Carrying a lower bound's operators from one geometry to the next: 6 electrons in 5 orbitals of BeCl⁺ at 3.40 Å

BeCl⁺, with its nuclei 3.40 Å apart along z. We keep 6 electrons in 5 localized RHF/cc-pVDZ orbitals, and freeze the other 14. Filled in the mean field: 1 = σ(Be–Cl), 2 = px(Cl), 3 = py(Cl). Empty: 4 = px(Be), 5 = σ*(Be–Cl).

Let a_p and b_p remove an up and a down electron from orbital p, and E_pq = a_p†a_q + b_p†b_q. Then H = Σ h_pq E_pq + ½ Σ (pq|rs) (E_pq E_rs − δ_qr E_ps) is defined by these rounded integrals, with h_pq = h_qp and (pq|rs) = (qp|rs) = (rs|pq). Any others are set to zero. That can drop small repulsion integrals, apart from their mean field, which we add to h. With that and the rounding, this H is only a model of the active space. Energies are in millihartree.
h11 = −2066, h22 = −2712, h33 = −2712, h44 = −1262, h55 = −2165, h15 = 600, h24 = 44
(11|11) = 309, (11|22) = 301, (11|33) = 301, (11|44) = 261, (11|55) = 315, (22|22) = 538, (22|33) = 478, (22|44) = 148, (22|55) = 343, (33|33) = 538, (33|44) = 147, (33|55) = 343, (44|44) = 366, (44|55) = 244, (55|55) = 334
(12|12) = 13, (13|13) = 13, (14|14) = 37, (15|15) = 134, (23|23) = 30, (25|25) = 17, (35|35) = 17, (45|45) = 34
(11|15) = −22, (11|24) = −2, (22|15) = −152, (22|24) = −14, (33|15) = −152, (33|24) = −12, (44|15) = 96, (44|24) = 5, (55|15) = −54, (55|24) = −4
(12|14) = 2, (12|25) = −15, (12|45) = 3, (13|35) = −15, (14|45) = 36, (15|24) = 8

E₀ is the lowest energy of this finite-basis H for 6 electrons with total spin 0. ⟨H⟩ is linear in the moments γ_pq = ⟨E_pq⟩ and Γ(pq|rs) = ⟨E_pq E_rs⟩ − δ_qr γ_ps, the spin-free one- and two-electron reduced density matrices (RDMs). As H is real, we can take the state to be real, with γ_pq = γ_qp and Γ(pq|rs) = Γ(rs|pq) = Γ(qp|sr). Minimizing ⟨H⟩ over all values of the moments that meet a chosen set of necessary conditions is a semidefinite program, and gives a lower bound (the variational 2-RDM method, or bootstrap).

Our operators are the excitations E_pq, the triplet excitations M_pq = √6 b_p†a_q, the singlet pairs S_pq = b_q a_p + b_p a_q, the triplet pairs T_pq = √6 a_q a_p, the hole pairs S† and T†, and c_p = √2 a_p and c†. The square roots only clear fractions. Averaging a state over all directions of its spin leaves γ and Γ unchanged, so we always do so, for trial states too. Then γ and Γ determine the averages of our operators' products. Normal ordering gives
⟨E_pq†E_rs⟩ = δ_pr γ_qs + Γ(qp|rs)
⟨M_pq†M_rs⟩ = 3δ_pr γ_qs − Γ(qp|rs) − 2Γ(qs|rp)
⟨S_pq†S_rs⟩ = Γ(pr|qs) + Γ(ps|qr)

The N-representability conditions that we impose are:
- Sum rules, two for the number of electrons and one for the total spin: Σ γ_pp = 6, Σ_r Γ(pq|rr) = 5γ_pq and Σ_r Γ(pr|rq) = −γ_pq.
- Box bounds: 0 ≤ γ_pp ≤ 2, 0 ≤ Γ(pp|qq) ≤ 4, and any other γ is within ±1 and Γ within ±2.
- ⟨A†A⟩ ≥ 0 for each single operator A above.
- The square O†O has ⟨O†O⟩ ≥ 0 for every real combination O of the operators in a chosen basis, so that their moment matrix ⟨A†B⟩ is positive semidefinite. It has a block for each type of operator, and the constant 1 counts as type E. Complete blocks give the P (S, T), Q (S†, T†) and G (E, M) conditions.

This H is small enough to diagonalize, so we do that first. To make a trial state, we take the main kets of the exact lowest state, and optimize and round their amplitudes. This trial state, which we don't normalize, gives an upper bound. In its kets, pq creates the singlet pair a_p†b_q† + a_q†b_p†, and pp creates a_p†b_p†.
ψ = 50|11 22 33⟩ − 30|22 33 55⟩ − 3|15 22 33⟩
Its energy is U ≈ −9468.218, and its correlation energy, counted from its first ket, is 81. The orbitals hold 1.47, 2.00, 2.00, 0.00 and 0.53 electrons. By the gap we mean U minus the lower bound, and by a gain or loss a rise or fall of the lower bound. We also solve with complete blocks beforehand, and use that bound and E₀ to judge our progress and decide when to stop.

We start from 25 operators, and add 8 by a quick search that, after each solve, takes the candidate with the highest estimated gain per operator. That gives this basis:
Complete blocks: S†, T†
Block E: E11, E15, E22, E24, E44, E51
Block S: S14, S45
The bound is then −9518.7.

At each step we look for single operators or small groups that would rule out the current minimizer, and shortlist them, mainly by cheap estimates that use ψ. We try each candidate by solving again, and keep the one that raises the bound most per operator. Those that we show or work through are picked afterwards: the winner, and a sample that favours large gains and violations. Choices are made before rounding, and ties or very near ties are broken arbitrarily. Gains, losses and computed bounds follow from the rounded gaps, so a very small gain or loss shows as zero. Moments, matrix entries, weights and other diagnostics are each rounded from unrounded values, so they can disagree in the last digits, or show as zero when small. Numbers are computed in floating point unless they are called proved. Proved bounds are rounded outwards, and the windows between them come from the printed numbers, as do percentages. By the minimizer we mean the optimal moments, taken near their analytic centre if they aren't unique.

If a square averages to −v at the minimizer, forcing it up to zero should raise the bound by about kv²/2, where k is its stiffness. A new operator often gains more than that, since it allows other squares too. One extra solve gives the stiffness of every square: 1/k = gᵀ(∇²Φ)⁻¹g, where g is the gradient of that average with respect to the independent moments, and Φ = −μ Σ log det is the interior-point solver's barrier, summed over the blocks and scalar inequalities, at the central path's point with μ = gap/200.

Step 1. The gap is 50.5. We try 22 candidates, and show 9.
add | lowest eigenvector of the enlarged matrix | eigenvalue −v | eigenvector's square in ψ | k | kv²/2 | gain
E45, E52, E54 | 0.8 E54 + 0.6 E45 − 0.2 E52 | −0.56 | 0.25 | 14 | 2.2 | 1.6
E45, E54 | 0.8 E54 + 0.6 E45 | −0.47 | 0.17 | 15 | 1.7 | 0.9
E55 | 0.6 E24 + 0.4 E55 + 0.4 E51 − 0.4 E22 + … | −0.16 | 0.14 | 100 | 1.3 | 3.1
M25, M45, M54 | 0.8 M54 − 0.5 M45 + 0.4 M25 | −1.9 | 0.39 | 1.8 | 3.2 | 1.8
M45, M52, M54 | 0.8 M54 − 0.6 M45 − 0.3 M52 | −1.8 | 0.79 | 1.8 | 2.9 | 2.3
M45, M54 | 0.8 M54 − 0.6 M45 | −1.4 | 0.51 | 1.9 | 1.9 | 1.1
S15, S44 | 0.8 S44 + 0.5 S15 | −0.41 | 0.003 | 55 | 4.6 | 4.0
S15, S44, S55 | 0.8 S44 + 0.5 S55 + 0.4 S15 | −1.5 | 0.35 | 8.3 | 9.3 | 11.3
S44, S55 | 0.8 S44 + 0.6 S55 | −1.2 | 0.35 | 4.9 | 3.5 | 2.6
We keep S15, S44 and S55.

The dual solution is a certificate: it writes ⟨H⟩ as the bound plus nonnegative terms, such as weighted squares. A term's slack is its value in ψ, so the slacks add up to the gap and show where the bound, or ψ, falls short. In a tight certificate, an operator's square can therefore have a large weight only if the operator nearly annihilates ψ. A certificate's split into squares isn't unique, so squares that we quote in different places can come from different splits.

Step 2. The gap is 39.2. We try 22 candidates, and show 10.
(a) The minimizer has Γ(22|55) = 2.25 (1.06 in ψ) and Γ(15|55) = −0.44 (0.05 in ψ; coefficient −108 in ⟨H⟩, counting every term with this moment). For A = E24, B = E55, C = E51 and D = E22,
⟨A†A⟩ = γ44 + Γ(24|42) = 0.56
⟨A†B⟩ = Γ(24|55) = −0.19, ⟨B†B⟩ = γ55 + Γ(55|55) = 2.10
⟨A†C⟩ = Γ(15|24) = −0.41, ⟨B†C⟩ = γ15 + Γ(15|55) = −0.79, ⟨C†C⟩ = γ11 + Γ(15|51) = 0.77
⟨A†D⟩ = γ24 + Γ(22|24) = 0.27, ⟨B†D⟩ = Γ(22|55) = 2.25, ⟨C†D⟩ = Γ(15|22) = −0.44, ⟨D†D⟩ = γ22 + Γ(22|22) = 3.16
So O = A + B + 0.9C − 0.6D has ⟨O†O⟩ = −0.67, against 2.5 in ψ.
Adding E55 would give the enlarged matrix the lowest eigenvalue −0.30, whose eigenvector's square has stiffness 140, which suggests a gain of 6.3. It gains 19.0.
(b) The minimizer has Γ(24|42) = 0.28 (0.00 in ψ; coefficient 0 in ⟨H⟩), Γ(22|44) = 0.28 (0.00 in ψ), Γ(24|44) = 0.14 (0.00 in ψ; coefficient 10 in ⟨H⟩), γ22 = 1.72, γ24 = 0.13, γ44 = 0.28, Γ(22|22) = 1.44, Γ(22|24) = 0.13 and Γ(44|44) = 0.04. For O = M24 + 0.9 M44 + 0.6 M22,
⟨O†O⟩ = [3γ44 − 2Γ(22|44) − Γ(24|42)] + 0.81[3γ44 − 3Γ(44|44)] + 0.36[3γ22 − 3Γ(22|22)] − 5.4Γ(24|44) + 1.2[3γ24 − 3Γ(22|24)] − 1.08[Γ(22|44) + 2Γ(24|42)] = 0.00 + 0.58 + 0.30 − 0.76 + 0.00 − 0.91 = −0.79, against 0 in ψ.
Adding M22, M24 and M44 would give eigenvalue −0.36 and stiffness 21, so we expect 1.4. They gain 1.1.
Gains from other candidates: the constant → 1.3; E14, E21 and E41 → 2.1; E33 → 3.4; M11 and M24 → 0.8; M15 and M24 → 0.7; M25, M52 and M54 → 0.3; S11 → 11.4; S24 → 1.0.
We keep E55, which counts the electrons in σ*(Be–Cl). The sum E11 + E55 counts the electrons in σ(Be–Cl) and σ*(Be–Cl) together, and that number fluctuates much less than its parts: its variance is 0 in ψ, against 0.78 for E55 alone. The new certificate has E55 in the square of E44 + 0.85 E15 + 0.59 E51 + 0.47 E11 + 0.36 E55 + …, with weight 84.

In tables, O combines the new operators, and perhaps some already in the basis, so that its square has a negative average at the minimizer.

Steps 3 and 4, showing only what we keep:
step | gap | add | O | ⟨O†O⟩ | in ψ | gain
3 | 20.20 | S11 | S44 + 0.4 S11 | −0.55 | 0.47 | 12.86
4 | 7.34 | 1 | E44 + 0.8 E15 + 0.7 E11 − 0.7 E24 − 1.1 | −0.10 | 0.65 | 4.86

With 6 operators added, the gap is 2.478. We stop here, and accept this gap against the 1.615 that complete blocks would leave. We try removing each operator in turn, and drop S44†, T23† and T34†, which add little. The gap is then 2.566.

The sum-of-squares certificate for the conditions that we chose, rounded to rational numbers and verified in exact arithmetic, proves E₀ ≥ −9470.784. These are some of its main squares:
weight | operator | slack
118 | E44 + 0.85 E15 + 0.58 E11 − 1.01 + … | 0.26
63 | S44 + 0.29 S15 + 0.15 S11 + 0.14 S55 | 0.44
14 | S15† + 0.86 S11† + 0.44 S55† + 0.06 S24† | 0.01
2.7 | E22 − 0.9 E15 − 0.5 E51 − 2.32 + … | 0.01
Since S44 takes an electron from the nearly empty px(Be), it nearly annihilates ψ, and its square averages to about 0 there.
To see why S11† and S55† go together, note that S11†|22 33 55⟩ = S55†|11 22 33⟩. These kets have amplitudes −30 and 50 in ψ, so they cancel in S11† + 0.6 S55†. Its square averages to 0 in ψ, against 1.1 for S11† alone.
Note that E15|22 33 55⟩ = E51|11 22 33⟩. These kets have amplitudes −30 and 50 in ψ, so they cancel in E15 + 0.6 E51. Its square averages to 0.014 in ψ, against 0.54 for E15 alone.

With the trial state, we have proved −9470.784 ≤ E₀ ≤ −9468.217, a window of 2.567, or 3.2% of ψ's correlation energy. Our earlier diagonalization gave E₀ ≈ −9468.996, so the lower bound is off by 1.788 and the upper by 0.779.

The next geometry: 6 electrons in 5 orbitals of BeCl⁺ at 2.15 Å. We number each geometry's orbitals to match the last as well as we can, by their names, integrals and mean-field density, and carry each operator over by those numbers. H now has these integrals:
h11 = −3022, h22 = −2849, h33 = −2849, h44 = −1680, h55 = −2227, h15 = 422, h24 = 204
(11|11) = 537, (11|22) = 424, (11|33) = 424, (11|44) = 303, (11|55) = 430, (22|22) = 507, (22|33) = 452, (22|44) = 237, (22|55) = 359, (33|33) = 507, (33|44) = 229, (33|55) = 359, (44|44) = 359, (44|55) = 307, (55|55) = 385
(12|12) = 38, (13|13) = 38, (14|14) = 19, (15|15) = 98, (23|23) = 27, (24|24) = 23, (25|25) = 16, (34|34) = 2, (35|35) = 16, (45|45) = 39
(11|15) = −60, (11|24) = −19, (22|15) = −98, (22|24) = −62, (33|15) = −98, (33|24) = −51, (44|15) = 50, (44|24) = 27, (55|15) = −21, (55|24) = −8
(12|14) = 8, (12|25) = −14, (12|45) = 20, (13|35) = −14, (14|25) = 9, (14|45) = 25, (15|24) = 37, (23|34) = −5, (25|45) = 5

As before, we first diagonalize H, solve with complete blocks, and make a trial state:
ψ = 500|11 22 33⟩ − 46|22 33 55⟩ + 23|11 24 33⟩ − 17|15 24 33⟩ − 16|11 33 44⟩ − 10|11 33 55⟩ − 9|11 22 55⟩ + 7|12 33 45⟩ − 7|22 33 44⟩ + 4|15 33 44⟩ + 3|15 22 33⟩ + 3|24 33 55⟩
Its energy is U ≈ −10911.370, and its correlation energy, counted from its first ket, is 16.4. The orbitals hold 1.98, 1.99, 2.00, 0.01 and 0.03 electrons, each rounded separately.

With the same 36 operators, the bound is −10971.3 and the gap is 59.9. This is what removing some of them would lose, for the last H and for this one:
operator | loss before | loss now
1 | 6.73 | 2.7
E24 | 24.92 | 98.0
E44 | 173.6 | 31.3
E55 | 37.3 | 90.8
S15 | 144.4 | 99.9
S55 | 70.3 | 78.8
S15† | 133.4 | 229.1
T25† | 2.33 | 2.0

Steps 1 to 4, showing only what we keep:
step | gap | add | O | ⟨O†O⟩ | in ψ | gain
1 | 59.9 | S44† | S33† + 0.6 S44† | −3.4 | 1.4 | 49.8
2 | 10.05 | E42 | E15 + 0.2 E42 + 0.1 E51 | −0.035 | 0.031 | 6.64
3 | 3.41 | S24 | S24 + S55 | −0.68 | 0.052 | 1.93
4 | 1.484 | S22 | S55 + 0.8 S44 + 0.1 S11 + 0.07 S22 | −0.019 | 0.0052 | 0.148

Step 5. The gap is 1.336. We try 22 candidates, and show 11.
(a) The minimizer has Γ(14|52) = −0.010 (−0.001 in ψ; coefficient 18 in ⟨H⟩) and Γ(14|41) = −0.019 (−0.013 in ψ; coefficient 19 in ⟨H⟩). For A = E14, B = E25 and C = E12,
⟨A†A⟩ = γ44 + Γ(14|41) = 0
⟨A†B⟩ = Γ(14|52) = −0.010, ⟨B†B⟩ = γ55 + Γ(25|52) = 0
⟨A†C⟩ = γ24 + Γ(12|41) = −0.007, ⟨B†C⟩ = Γ(12|52) = −0.001, ⟨C†C⟩ = γ22 + Γ(12|21) = 0.02
So O = A + 0.9B + 0.3C has ⟨O†O⟩ = −0.021, against 0.0012 in ψ.
Adding E12, E14 and E25 would give eigenvalue −0.011 and stiffness 6300, so we expect 0.38. They gain 0.314, though none of them helps alone.
(b) The minimizer has Γ(14|52) = −0.010 (−0.001 in ψ; coefficient 18 in ⟨H⟩), Γ(14|41) = −0.019 (−0.013 in ψ; coefficient 19 in ⟨H⟩), γ44 = 0.019, γ55 = 0.026 and Γ(25|52) = −0.026. For O = E14 + E25,
⟨O†O⟩ = [γ44 + Γ(14|41)] + [γ55 + Γ(25|52)] + 2Γ(14|52) = 0.000 + 0.000 − 0.020 = −0.020, against 0.0005 in ψ.
Adding E14 and E25 would give eigenvalue −0.010 and stiffness 7300, so we expect 0.37. They gain 0.239, though neither helps alone.
Gains from other candidates: E12 and E14 → 0.074; E21 and E25 → 0.185; E25 and E45 → 0.056; M11 and M55 → 0.114; M22 and M44 → 0.072; M24 and M33 → 0.005; M35 and M53 → 0.017; S33 → 0.024; T23† and T34† → 0.013.
We keep E14 and E25. Since E25 puts an electron into the nearly full px(Cl), it nearly annihilates ψ, and its square averages to only 0.0018 there. The new certificate has E25 in the square of E25 + 0.4 E14, with weight 43.

Step 6. The gap is 1.097. We try 22 candidates, and show 6.
Slack in each block or other part of the certificate, leaving out any that rounds to zero: single operators 0.23, E 0.28, S 0.17, S† 0.30, T† 0.12.
add | eigenvector | −v | in ψ | k | kv²/2 | gain
E45 | 0.8 E25 − 0.4 E14 − 0.4 E45 | −0.0041 | 0.0044 | 5600 | 0.047 | 0.112
E45, E54 | 0.6 E25 − 0.5 E14 − 0.4 E45 + 0.4 E54 | −0.0073 | 0.0038 | 3800 | 0.10 | 0.222
E52 | 0.9 E25 − 0.4 E14 + 0.04 E52 | −0.0029 | 0.0016 | 25000 | 0.11 | 0.131
E54 | 0.9 E14 − 0.4 E25 − 0.4 E54 | −0.0026 | 0.0016 | 17000 | 0.057 | 0.091
S12 | S45 + 0.1 S14 + 0.06 S12 | −0.0018 | 0.00020 | 9600 | 0.016 | 0.057
T23†, T34† | 0.7 T23† + 0.7 T34† | −0.0023 | 0.0010 | 3100 | 0.008 | 0.015
We keep E52, which moves an electron from px(Cl) to σ*(Be–Cl). Note that E25|11 33 55⟩ = E52|11 22 33⟩. These kets have amplitudes −10 and 500 in ψ, so they cancel in E25 + 0.02 E52. Its square averages to 0.0010 in ψ, against 0.0018 for E25 alone. The new certificate has E52 in the square of E25 − 0.09 E14 + 0.03 E52, with weight 69, and its cross terms with E52 supply 3.6 of the coefficient 16 of Γ(25|25) in ⟨H⟩.

Step 7. The gap is 0.966. We try 20 candidates, and show 8.
(a) The minimizer has Γ(25|54) = 0.0091 (0.002 in ψ; coefficient 10 in ⟨H⟩), γ55 = 0.0245, Γ(25|52) = −0.0233 and Γ(45|54) = −0.002. For O = E25 − 0.4 E45,
⟨O†O⟩ = [γ55 + Γ(25|52)] + 0.16[γ55 + Γ(45|54)] − 0.8Γ(25|54) = 0.0012 + 0.0036 − 0.0073 = −0.0025, against 0.0040 in ψ.
Adding E45 would give eigenvalue −0.0037 and stiffness 6000, so we expect 0.041. It gains 0.099.
(b) The minimizer has Γ(12|25) = −0.010 (−0.005 in ψ; coefficient −28 in ⟨H⟩). For A = E25, B = E21 and C = E52,
⟨A†A⟩ = γ55 + Γ(25|52) = 0.0012
⟨A†B⟩ = γ15 + Γ(12|25) = −0.0056, ⟨B†B⟩ = γ11 + Γ(12|21) = 0.015
⟨A†C⟩ = Γ(25|25) = −0.049, ⟨B†C⟩ = Γ(12|52) = 0.00, ⟨C†C⟩ = γ22 + Γ(25|52) = 1.96
So O = A + 0.3B + 0.02C has ⟨O†O⟩ = −0.0020, against 0.00047 in ψ.
Adding E21 would give eigenvalue −0.0021 and stiffness 41000, so we expect 0.090. It gains 0.113.
(c) The minimizer has Γ(15|51) = 0.0073 (0.0048 in ψ; coefficient 98 in ⟨H⟩). For A = M11 and B = M55,
⟨A†A⟩ = 3γ11 − 3Γ(11|11) = 0.018
⟨A†B⟩ = −Γ(11|55) − 2Γ(15|51) = −0.0220, ⟨B†B⟩ = 3γ55 − 3Γ(55|55) = 0.018
So O = A + B has ⟨O†O⟩ = −0.0080, against 0.0046 in ψ.
Adding M11 and M55 would give eigenvalue −0.0039 and stiffness 4800, so we expect 0.037. They gain 0.051.
Gains from other candidates: M11, M44 and M55 → 0.054; S12 → 0.042; S25 → 0.067; S33 → 0.020; T23† and T34† → 0.012.
We keep E21, which moves an electron from σ(Be–Cl) to px(Cl).

Step 8. The gap is 0.853. We try 17 candidates, and show 10.
Terms with most slack, taking at most one from each block: the square of E15 + 0.41 E44 + 0.29 E55 − 0.7 + … with weight 248 has 0.19; the square of S11† + 0.41 S22† + 0.22 S33† − 0.19 S15† + … with weight 82 has 0.13; the square of S14 + 0.76 S45 with weight 47 has 0.09.
(a) The minimizer has Γ(14|41) = −0.017 (−0.013 in ψ; coefficient 19 in ⟨H⟩) and Γ(15|44) = −0.0110 (−0.0093 in ψ; coefficient 100 in ⟨H⟩). For A = S14, B = S45 and C = S25,
⟨A†A⟩ = Γ(11|44) + Γ(14|41) = 0.0054
⟨A†B⟩ = Γ(14|45) + Γ(15|44) = −0.0071, ⟨B†B⟩ = Γ(44|55) + Γ(45|54) = 0.0094
⟨A†C⟩ = Γ(12|45) + Γ(15|42) = 0.0074, ⟨B†C⟩ = Γ(24|55) + Γ(25|54) = −0.0006, ⟨C†C⟩ = Γ(22|55) + Γ(25|52) = 0.016
So O = A + 0.6B − 0.4C has ⟨O†O⟩ = −0.0028, against 0.0018 in ψ.
Adding S25 would give eigenvalue −0.0018 and stiffness 22000, so we expect 0.036. It gains 0.064.
(b) The minimizer has Γ(14|41) = −0.017 (−0.013 in ψ; coefficient 19 in ⟨H⟩) and Γ(14|14) = −0.058 (−0.027 in ψ; coefficient 19 in ⟨H⟩). For A = E14, B = E21, C = E45 and D = E41,
⟨A†A⟩ = γ44 + Γ(14|41) = 0.0005
⟨A†B⟩ = Γ(12|14) = 0.0023, ⟨B†B⟩ = γ11 + Γ(12|21) = 0.015
⟨A†C⟩ = Γ(14|54) = −0.0028, ⟨B†C⟩ = Γ(12|45) = −0.0157, ⟨C†C⟩ = γ55 + Γ(45|54) = 0.023
⟨A†D⟩ = Γ(14|14) = −0.058, ⟨B†D⟩ = Γ(12|41) = −0.092, ⟨C†D⟩ = γ15 + Γ(14|45) = 0.009, ⟨D†D⟩ = γ11 + Γ(14|41) = 1.96
So O = A + 0.5B + 0.4C + 0.05D has ⟨O†O⟩ = −0.0034, against 0.0020 in ψ.
Adding E41 and E45 would give eigenvalue −0.0029 and stiffness 22000, so we expect 0.093. They gain 0.143, and separately they gain 0.048 and 0.011.
Gains from other candidates: E41 → 0.048; E54 → 0.028; M11 and M55 → 0.008; M33 and M44 → 0.005; M35 and M53 → 0.036; S12 → 0.030; S33 → 0.027; T23† and T34† → 0.006.
We keep E41 and E45.

With 10 operators added, the gap is 0.710. We stop here, and accept this gap against the 0.284 that complete blocks would leave. We try removing each operator in turn, and drop E22, T12†, T13† and T35†, which add little. The gap is then 0.720.

The sum-of-squares certificate for the conditions that we chose, rounded to rational numbers and verified in exact arithmetic, proves E₀ ≥ −10912.091. These are some of its main squares:
weight | operator | slack
258 | E15 + 0.39 E44 + 0.24 E24 − 0.32 + … | 0.17
147 | S12† − 0.17 S25† + 0.06 S45† − 0.05 S14† | 0.03
93 | S11† − 0.21 S15† − 0.1 S24† + 0.1 S22† + … | 0.07
31 | T25† + 0.6 T14† + 0.04 T45† | 0.02
Note that S12†|15 24 33⟩ = S45†|11 22 33⟩ and S12†|12 33 45⟩ = −2 S45†|11 22 33⟩. In ψ, |15 24 33⟩, |12 33 45⟩ and |11 22 33⟩ have amplitudes −17, 7 and 500, so they cancel in S12† + 0.062 S45†. Its square averages to 0.00034 in ψ, against 0.0077 for S12† alone.

With the trial state, we have proved −10912.091 ≤ E₀ ≤ −10911.370, a window of 0.721, or 4.4% of ψ's correlation energy. Our earlier diagonalization gave E₀ ≈ −10911.398, so the lower bound is off by 0.693 and the upper by 0.028.

Here is a summary, with the gap that each H has if we give it the final basis, or complete blocks:
distance in Å | gap at first | added | dropped | kept | gap then | with the final basis | with complete blocks
3.4 | 50.5 | 6 | 3 | 36 | 2.566 | 2.446 | 1.615
2.15 | 59.9 | 10 | 4 | 42 | 0.720 | 0.720 | 0.284